Is the CCSD density matrix that of any state? Oxamide (C₂H₄N₂O₂) with its H1–N1–C1–O1 dihedral at 110°, (8e, 6o)

The model geometry is planar C2h, with these bond lengths in Å: C1–N1, C2–N2 1.34; C1–O1, C2–O2 1.21; C1–C2 1.54; N1–H1, N2–H4 1.01; N1–H2, N2–H3 1.01. Angles: C2–C1–N1 112°, O1–C1–N1 126°, H1–N1–C1 117°, H2–N1–C1 122°. Dihedrals: N2–C2–C1–N1 180°, C2–C1–N1–H1 0°. From there the two halves turn rigidly about C1–N1, until the dihedral H1–N1–C1–O1 is 110°. H is the Coulomb Hamiltonian of 8 electrons in the 6 natural orbitals of a singlet CASSCF/6-31G solution, with 19 inner orbitals kept full. This finite model is defined by its integrals in double precision, and its lower bounds say nothing about the continuum.

Orbitals (main atomic weights):
1: nonbonding; O1 2s 36%, O1 2p 26%, N2 2p 10%
2: π(C2–N2); N2 2p 51%, C2 2p 13%, O2 2s 9%
3: π(C2–O2); O2 2p 59%, C2 2p 23%
4: π(C1–O1); O1 2p 59%, C1 2p 30%
5: π*(C1–O1); C1 2p 38%, O1 2p 29%, C2 2p 12%
6: π*(C–C, C–N, C–O); C2 2p 43%, C1 2p 19%, O2 2p 18%

The determinant Φ with occupations |222200⟩ lies at −336.5266 hartree. E is H's lowest singlet eigenvalue, in millihartree (mEh) from there, and −E will be called the correlation energy. Which positivity conditions do the CCSD moments break, and does that take the CCSD energy below E?

Energy bounds are rounded outwards (lower ones down, upper ones up), and the Hartree–Fock, MP2, CCSD and CCSD(T) energies towards E. The bounds' gaps, and the percentages that follow, come from the printed numbers, and are rounded up where marked ≤.

⟨H⟩ is linear in the one- and two-electron density matrices (the moments), so its minimum under conditions that every state obeys is a lower bound, here certified in interval arithmetic. The minimizing moments are called the optimum. With annihilators a, occupations n = a†a and their total N, ⟨B†B⟩ ≥ 0 for any linear combination B of monomials aa (D), a†a† (Q) or a†a (G). For aaa (T1) or a†aa (T2), the three-electron terms cancel in ⟨B†B + BB†⟩ ≥ 0. The moments are spin-invariant, and obey the sum rules ⟨X(N − 8)⟩ = ⟨XS_z⟩ = 0 for X = 1 or a†a.

Full CI (105 singlet functions) gives a state Ψ with the leading weights |222200⟩ 0.923, |222020⟩ 0.027, |220211⟩ 0.010, |221111⟩ 0.010, |220202⟩ 0.0093, |222011⟩ 0.0076. Ψ proves E ≤ −74.549 and is numerically exact, so a lower bound's gap to that is its own slack. MP2, CCSD (iterated from the CISD amplitudes) and CCSD(T) are floating-point values for the same H, on the restricted Hartree–Fock solution that Φ relaxes to. Its HOMO–LUMO gap is 0.61 hartree. In mEh from Φ, it lies at −0.883, MP2 at −45.034, CCSD at −74.437 and CCSD(T) at −74.524.

The CCSD moments are symmetrized matrix elements between its left (Λ) and right states. They obey the sum rules and give its energy, but since the two states differ, squares need not be positive. Like the optima, they are uncertified. In this selection, n with no arrow counts both spins, and S is an orbital's spin.
rounded mean of | Ψ | CCSD | DQG+T1+T2 | DQG
n₁ | 1.998 | 1.998 | 1.998 | 1.998
n₂ | 1.997 | 1.997 | 1.997 | 1.997
n₃ | 1.935 | 1.935 | 1.935 | 1.936
n₄ | 1.913 | 1.914 | 1.913 | 1.912
n₅ | 0.099 | 0.099 | 0.099 | 0.100
n₆ | 0.057 | 0.057 | 0.057 | 0.057
a†₅↑a†₅↓a₄↓a₄↑ | −0.160 | −0.159 | −0.160 | −0.165
a†₆↑a†₆↓a₃↓a₃↑ | −0.099 | −0.099 | −0.099 | −0.103
a†₅↑a†₅↓a₃↓a₃↑ | −0.075 | −0.075 | −0.075 | −0.076
S₅·S₆ | −0.021 | −0.022 | −0.021 | −0.020
S₃·S₄ | −0.009 | −0.009 | −0.009 | −0.008

An eigenvalue is the least value of a condition's mean square over B with coefficients of norm 1. For the CCSD moments:
condition | eigenvalue | its operator B
D | −0.00017 | 0.95 a₆↓a₆↑ − 0.21 a₆↓a₅↑ + 0.21 a₆↑a₅↓ + …
Q | −0.00007 | 0.76 a†₃↑a†₃↓ − 0.43 a†₃↑a†₄↓ + 0.43 a†₃↓a†₄↑ + 0.13 a†₄↑a†₄↓ + 0.10 a†₂↑a†₂↓ + …
G | −0.00017 | 0.62 a†₃↑a₆↑ + 0.62 a†₃↓a₆↓ − 0.29 a†₄↑a₆↑ − 0.29 a†₄↓a₆↓ − 0.12 a†₃↑a₅↑ + …
T1 | −0.00014 | 0.65 a₆↓a₆↑a₂↑ − 0.61 a₆↓a₆↑a₁↑ − 0.19 a₆↑a₅↓a₂↑ − 0.19 a₆↑a₅↓a₁↑ + 0.17 a₆↓a₅↑a₂↑ + …
T2 | −0.00070 | 0.43 n₆↓a₅↑ + 0.29 n₆↑a₅↑ + 0.27 n₅↓a₅↑ − 0.23 n₃↓a₆↑ − 0.23 n₃↑a₆↑ + …

CCSD violates Q, for example on orbitals 3 [π(C2–O2)], 4 [π(C1–O1)], 5 [π*(C1–O1)] and 6 [π*(C–C, C–N, C–O)]. Take B₁ = a†₅↑a†₆↑ and B₂ = a†₃↑a†₄↑.
rounded mean of | Ψ | CCSD
B₁†B₁ = (1−n₅↑)(1−n₆↑) = 1 − n₅↑ − n₆↑ + n₅↑n₆↑ | 0.923328 | 0.922341
B₂†B₂ = (1−n₃↑)(1−n₄↑) = 1 − n₃↑ − n₄↑ + n₃↑n₄↑ | 0.001273 | 0.000024
B₁†B₂ = a₆↑a₅↑a†₃↑a†₄↑ = a†₃↑a†₄↑a₆↑a₅↑ | −0.004916 | −0.005214
In the last column the cross term's size exceeds the Cauchy–Schwarz limit √(0.922341×0.000024) = 0.004705. For B = B₁ + 140B₂, ⟨B†B⟩ = 0.922341 + 19600×0.000024 − 280×0.005214 = −0.067179, against 24.497648 in Ψ.

CCSD violates T1, for example on orbitals 1 [nonbonding], 2 [π(C2–N2)], 3 [π(C2–O2)], 4 [π(C1–O1)], 5 [π*(C1–O1)] and 6 [π*(C–C, C–N, C–O)]. Take B₁ = a₄↑a₂↑a₁↑, B₂ = a₄↑a₃↑a₂↑ and B₃ = a₆↑a₅↑a₂↑ (braces are anticommutators).
rounded mean of | Ψ | CCSD
{B₁†, B₁} = n₁↑n₂↑n₄↑ + (1−n₁↑)(1−n₂↑)(1−n₄↑) = 1 − n₁↑ − n₂↑ − n₄↑ + n₁↑n₂↑ + n₁↑n₄↑ + n₂↑n₄↑ | 0.954313 | 0.954588
{B₂†, B₂} = n₂↑n₃↑n₄↑ + (1−n₂↑)(1−n₃↑)(1−n₄↑) | 0.924425 | 0.923473
{B₃†, B₃} = n₂↑n₅↑n₆↑ + (1−n₂↑)(1−n₅↑)(1−n₆↑) | 0.001315 | 0.000030
{B₁†, B₂} = −[n₂↑n₄↑ − (1−n₂↑)(1−n₄↑)]a†₁↑a₃↑ = (1 − n₂↑ − n₄↑)a†₁↑a₃↑ | −0.000021 | −0.000016
{B₁†, B₃} = −[n₂↑ + (1−n₂↑)]a†₁↑a†₄↑a₆↑a₅↑ = −a†₁↑a†₄↑a₆↑a₅↑ | 0.002368 | 0.002263
{B₂†, B₃} = [n₂↑ + (1−n₂↑)]a†₃↑a†₄↑a₆↑a₅↑ = a†₃↑a†₄↑a₆↑a₅↑ | −0.004916 | −0.005214
For B = B₁ − 2B₂ − 298B₃, the last column gives ⟨B†B + BB†⟩ = 0.954588 + 4×0.923473 + 88804×0.000030 + 4×0.000016 − 596×0.002263 − 1192×0.005214 = −0.251172, against 114.158157 in Ψ.

The lower bounds L are:
conditions | L | gap over −E | seconds
DQ | −86.719 | 16% | 0.2
DQG | −74.899 | 0.47% | 0.2
DQG+T1 | −74.702 | 0.21% | 0.5
DQG+T1+T2 | −74.551 | ≤ 0.0027% | 2.3
Each comes with an identity ⟨H⟩ − L = a sum of squares, which holds for any moments that obey the sum rules. Split by condition, the certificates found give, in mEh:
certificate | moments | D | Q | G | T1 | T2 | rounding | ⟨H⟩ − L
DQ | Ψ | 3.998 | 8.170 | – | – | – | 0.002 | 12.170
DQ | CCSD | 4.063 | 8.219 | – | – | – | 0.000 | 12.282
DQG | Ψ | 0.031 | 0.085 | 0.233 | – | – | 0.001 | 0.350
DQG | CCSD | 0.038 | 0.111 | 0.314 | – | – | −0.001 | 0.462
DQG+T1 | Ψ | 0.000 | 0.033 | 0.080 | 0.039 | – | 0.001 | 0.153
DQG+T1 | CCSD | 0.000 | 0.060 | 0.148 | 0.057 | – | 0.000 | 0.265
DQG+T1+T2 | Ψ | 0.000 | 0.000 | 0.000 | 0.000 | 0.001 | 0.001 | 0.002
DQG+T1+T2 | CCSD | 0.000 | 0.010 | 0.000 | 0.002 | 0.103 | −0.001 | 0.114

CCSD is at least 0.112 mEh above E (about 0.15% of −E), although no state has its moments. CCSD(T) is at least 0.025 mEh above E (about 0.034% of −E). MP2 is at least 29.515 mEh above E (about 40% of −E).